Ground-state phase diagram of the Ising model on the square bilayer

The infinite square bilayer consists of the integer points (x, y, z) with z = 0 or 1, with metric R² = x² + y² + z². Each site has a spin σ = ±1, and H = Σ J σᵢσⱼ, counting each pair once, with couplings labelled by symmetry class.

class | R² | example | pairs per site
1 | 1 | (0,0,0) to (1,0,0), Δz = 0 | 2
1′ | 1 | (0,0,0) to (0,0,1), Δz = ±1 | 1/2
3 | 3 | (0,0,0) to (1,1,1) | 2
5 | 5 | (0,0,0) to (2,1,0), Δz = 0 | 4

Bound the ground-state energy per site, E₀, for all real J₁, J₁′, J₃ and J₅.

With spatial averages C = ⟨σᵢσⱼ⟩, the energy per site is E = 2J₁C₁ + (1/2)J₁′C₁′ + 2J₃C₃ + 4J₅C₅. An inequality that holds in every state of a small cluster can be averaged over all the cluster's symmetry images. That makes it a linear constraint on these moments in any configuration, periodic or not. Below, a, b, c, … are the values on a cluster's sites, in order, and brackets give the classes of their pairs.

On the parallelogram a (1,1,0), b (0,1,0), c (0,0,0), d (−1,0,0) [ab, bc, cd in class 1; da in 5], one of a = b, b = c, c = d, d ≠ a must fail. Their failure rates obey 3(1 − C₁)/2 + (1 + C₅)/2 ≥ 1, or L₁ = 2 − 3C₁ + C₅ ≥ 0.
On the tetrahedron a (1,1,0), b (1,0,0), c (0,0,0), d (0,0,1) [ab, bc in 1; cd in 1′; da in 3], one of a = b, b = c, c = d, d ≠ a must fail. Their failure rates obey 2(1 − C₁)/2 + (1 − C₁′)/2 + (1 + C₃)/2 ≥ 1, or L₂ = 2 − 2C₁ − C₁′ + C₃ ≥ 0.
On the tetrahedron a (0,0,0), b (1,0,0), c (1,1,0), d (0,0,1) [ab, bc in 1; da in 1′; cd in 3], one of a = b, b = c, c = d, d ≠ a must fail. Their failure rates obey 2(1 − C₁)/2 + (1 − C₃)/2 + (1 + C₁′)/2 ≥ 1, or L₃ = 2 − 2C₁ + C₁′ − C₃ ≥ 0.
On a (0,1,0), b (0,0,0), c (1,2,0), d (2,0,0) [ab in 1; bc, cd, da in 5], one of a = b, b ≠ c, c ≠ d, d ≠ a must fail. Their failure rates obey (1 − C₁)/2 + 3(1 + C₅)/2 ≥ 1, or L₄ = 2 − C₁ + 3C₅ ≥ 0.
On the tetrahedron a (0,0,1), b (0,0,0), c (2,1,0), d (1,−1,0) [ab in 1′; da in 3; bc, cd in 5], one of a = b, b = c, c = d, d ≠ a must fail. Their failure rates obey (1 − C₁′)/2 + 2(1 − C₅)/2 + (1 + C₃)/2 ≥ 1, or L₅ = 2 − C₁′ + C₃ − 2C₅ ≥ 0.
On the tetrahedron a (0,0,0), b (0,0,1), c (1,−1,0), d (2,1,0) [ab in 1′; bc in 3; cd, da in 5], one of a = b, b ≠ c, c ≠ d, d ≠ a must fail. Their failure rates obey (1 − C₁′)/2 + (1 + C₃)/2 + 2(1 + C₅)/2 ≥ 1, or L₆ = 2 − C₁′ + C₃ + 2C₅ ≥ 0.
On the tetrahedron a (0,0,1), b (1,−1,0), c (2,1,0), d (0,0,0) [da in 1′; ab in 3; bc, cd in 5], one of a = b, b = c, c = d, d ≠ a must fail. Their failure rates obey (1 − C₃)/2 + 2(1 − C₅)/2 + (1 + C₁′)/2 ≥ 1, or L₇ = 2 + C₁′ − C₃ − 2C₅ ≥ 0.
On the tetrahedron a (1,−1,0), b (0,0,1), c (0,0,0), d (2,1,0) [bc in 1′; ab in 3; cd, da in 5], one of a = b, b ≠ c, c ≠ d, d ≠ a must fail. Their failure rates obey (1 − C₃)/2 + (1 + C₁′)/2 + 2(1 + C₅)/2 ≥ 1, or L₈ = 2 + C₁′ − C₃ + 2C₅ ≥ 0.
On a (0,1,0), b (2,0,0), c (1,2,0), d (0,0,0) [da in 1; ab, bc, cd in 5], one of a = b, b = c, c = d, d ≠ a must fail. Their failure rates obey 3(1 − C₅)/2 + (1 + C₁)/2 ≥ 1, or L₉ = 2 + C₁ − 3C₅ ≥ 0.
On the tetrahedron a (0,0,0), b (0,0,1), c (1,1,0), d (1,0,0) [cd, da in 1; ab in 1′; bc in 3], one of a = b, b ≠ c, c ≠ d, d ≠ a must fail. Their failure rates obey (1 − C₁′)/2 + (1 + C₃)/2 + 2(1 + C₁)/2 ≥ 1, or L₁₀ = 2 + 2C₁ − C₁′ + C₃ ≥ 0.
On the tetrahedron a (1,1,0), b (0,0,1), c (0,0,0), d (1,0,0) [cd, da in 1; bc in 1′; ab in 3], one of a = b, b ≠ c, c ≠ d, d ≠ a must fail. Their failure rates obey (1 − C₃)/2 + (1 + C₁′)/2 + 2(1 + C₁)/2 ≥ 1, or L₁₁ = 2 + 2C₁ + C₁′ − C₃ ≥ 0.
On the parallelogram a (1,1,0), b (−1,0,0), c (0,0,0), d (0,1,0) [bc, cd, da in 1; ab in 5], one of a = b, b ≠ c, c ≠ d, d ≠ a must fail. Their failure rates obey (1 − C₅)/2 + 3(1 + C₁)/2 ≥ 1, or L₁₂ = 2 + 3C₁ − C₅ ≥ 0.
On a (0,−1,0), b (0,0,0), c (2,0,0), d (0,1,0), e (1,0,1) [ab, bd in 1; be, ce in a further class 2, with R² = 2; ae, de in 3; ad, bc in a further class 4, with R² = 4; ac, cd in 5], ⟨(a−b+c+d−e)²⟩ = 5 − 4C₁ − 4C₃ + 4C₅ ≥ 1, as the sum is odd, so L₁₃ = 1 − C₁ − C₃ + C₅ ≥ 0.
On the sites of L₁₃, ⟨(a−b+c+d+e)²⟩ = 5 − 4C₁ + 4C₃ + 4C₅ ≥ 1, so L₁₄ = 1 − C₁ + C₃ + C₅ ≥ 0.
On the sites of L₁₃, ⟨(a+b−c+d−e)²⟩ = 5 + 4C₁ − 4C₃ − 4C₅ ≥ 1, so L₁₅ = 1 + C₁ − C₃ − C₅ ≥ 0.
On the sites of L₁₃, ⟨(a+b−c+d+e)²⟩ = 5 + 4C₁ + 4C₃ − 4C₅ ≥ 1, so L₁₆ = 1 + C₁ + C₃ − C₅ ≥ 0.

These, with the obvious 1 + C₁′ ≥ 0 and 1 − C₁′ ≥ 0, enclose a polytope with 10 vertices. As E is linear, its least value at a vertex bounds E₀ from below.

vertex | k with Lₖ = 0 | C₁ | C₁′ | C₃ | C₅ | E
I | 1, 2, 3, 5, 7, 9, 13, 15 | 1 | 1 | 1 | 1 | (4J₁ + J₁′ + 4J₃ + 8J₅)/2
II | 1, 2, 3, 5, 7, 9, 14, 16 | 1 | −1 | −1 | 1 | (4J₁ − J₁′ − 4J₃ + 8J₅)/2
III | 2, 5, 6, 10, 14, 16 | 0 | 1 | −1 | 0 | (J₁′ − 4J₃)/2
IV | 3, 7, 8, 11, 13, 15 | 0 | −1 | 1 | 0 | (4J₃ − J₁′)/2
V | 4, 6, 8, 10, 11, 12, 13, 15 | −1 | 1 | 1 | −1 | (J₁′ + 4J₃ − 4J₁ − 8J₅)/2
VI | 4, 6, 8, 10, 11, 12, 14, 16 | −1 | −1 | −1 | −1 | (−4J₁ − J₁′ − 4J₃ − 8J₅)/2
VII | 1, 2, 4, 6, 13, 14 | 1/2 | 1 | 0 | −1/2 | (2J₁ + J₁′ − 4J₅)/2
VIII | 1, 3, 4, 8, 13, 14 | 1/2 | −1 | 0 | −1/2 | (2J₁ − J₁′ − 4J₅)/2
IX | 5, 9, 10, 12, 15, 16 | −1/2 | 1 | 0 | 1/2 | (J₁′ + 4J₅ − 2J₁)/2
X | 7, 9, 11, 12, 15, 16 | −1/2 | −1 | 0 | 1/2 | (4J₅ − 2J₁ − J₁′)/2

Periodic structures realize these:
I: σ = +1 everywhere.
II: σ = −1 only where z ≡ 1 mod 2 (2-site cell).
III: σ = −1 only where y ≡ 0 mod 2 (4-site cell).
IV: σ = −1 only where y + z ≡ 0 mod 2 (4-site cell).
V: σ = −1 only where x + y ≡ 0 mod 2 (4-site cell).
VI: σ = −1 only where x + y + z ≡ 0 mod 2 (4-site cell).
VII: σ = −1 only where y ≡ 0, 1 mod 4 (8-site cell).
VIII: σ = −1 only where y + 2z ≡ 0, 1 mod 4 (8-site cell).
IX: σ = −1 only where 2x + y ≡ 0, 1 mod 4 (8-site cell).
X: σ = −1 only where 2x + y + 2z ≡ 0, 1 mod 4 (8-site cell).

As all 10 are realized, the bound is always exact. A realized vertex is a ground state wherever no adjacent vertex (in brackets) is lower, for example:
VIII: J₁ + J₁′ + 2J₃ + 6J₅ ≥ 0 (I), J₁ + 6J₅ ≥ 2J₃ (II), 2J₃ + 2J₅ ≥ J₁ (IV), J₁′ + 2J₃ ≥ 3J₁ + 2J₅ (V), 3J₁ + 2J₃ + 2J₅ ≤ 0 (VI), J₁′ ≥ 0 (VII).
IX: 3J₁ + 2J₃ + 2J₅ ≥ 0 (I), 3J₁ + 2J₅ ≥ J₁′ + 2J₃ (II), J₁ ≥ 2J₃ + 2J₅ (III), 2J₃ ≥ J₁ + 6J₅ (V), J₁ + J₁′ + 2J₃ + 6J₅ ≤ 0 (VI), J₁′ ≤ 0 (X).
X: 3J₁ + J₁′ + 2J₃ + 2J₅ ≥ 0 (I), 3J₁ + 2J₅ ≥ 2J₃ (II), J₁ + 2J₃ ≥ 2J₅ (IV), J₁′ + 2J₃ ≥ J₁ + 6J₅ (V), J₁ + 2J₃ + 6J₅ ≤ 0 (VI), J₁′ ≥ 0 (IX).

The last table starts from the box in which each moment has its own range, and admits the Lₖ by cluster size. It counts the region's vertices and those that a structure realizes. The searches whose results were kept took 0.03 s, with candidate clusters and inequalities already listed.

inequalities | vertices | realized | relative volume
none | 16 | 4 | 4.00
up to 4 sites | 18 | 10 | 1.42
up to 5 sites | 10 | 10 | 1.00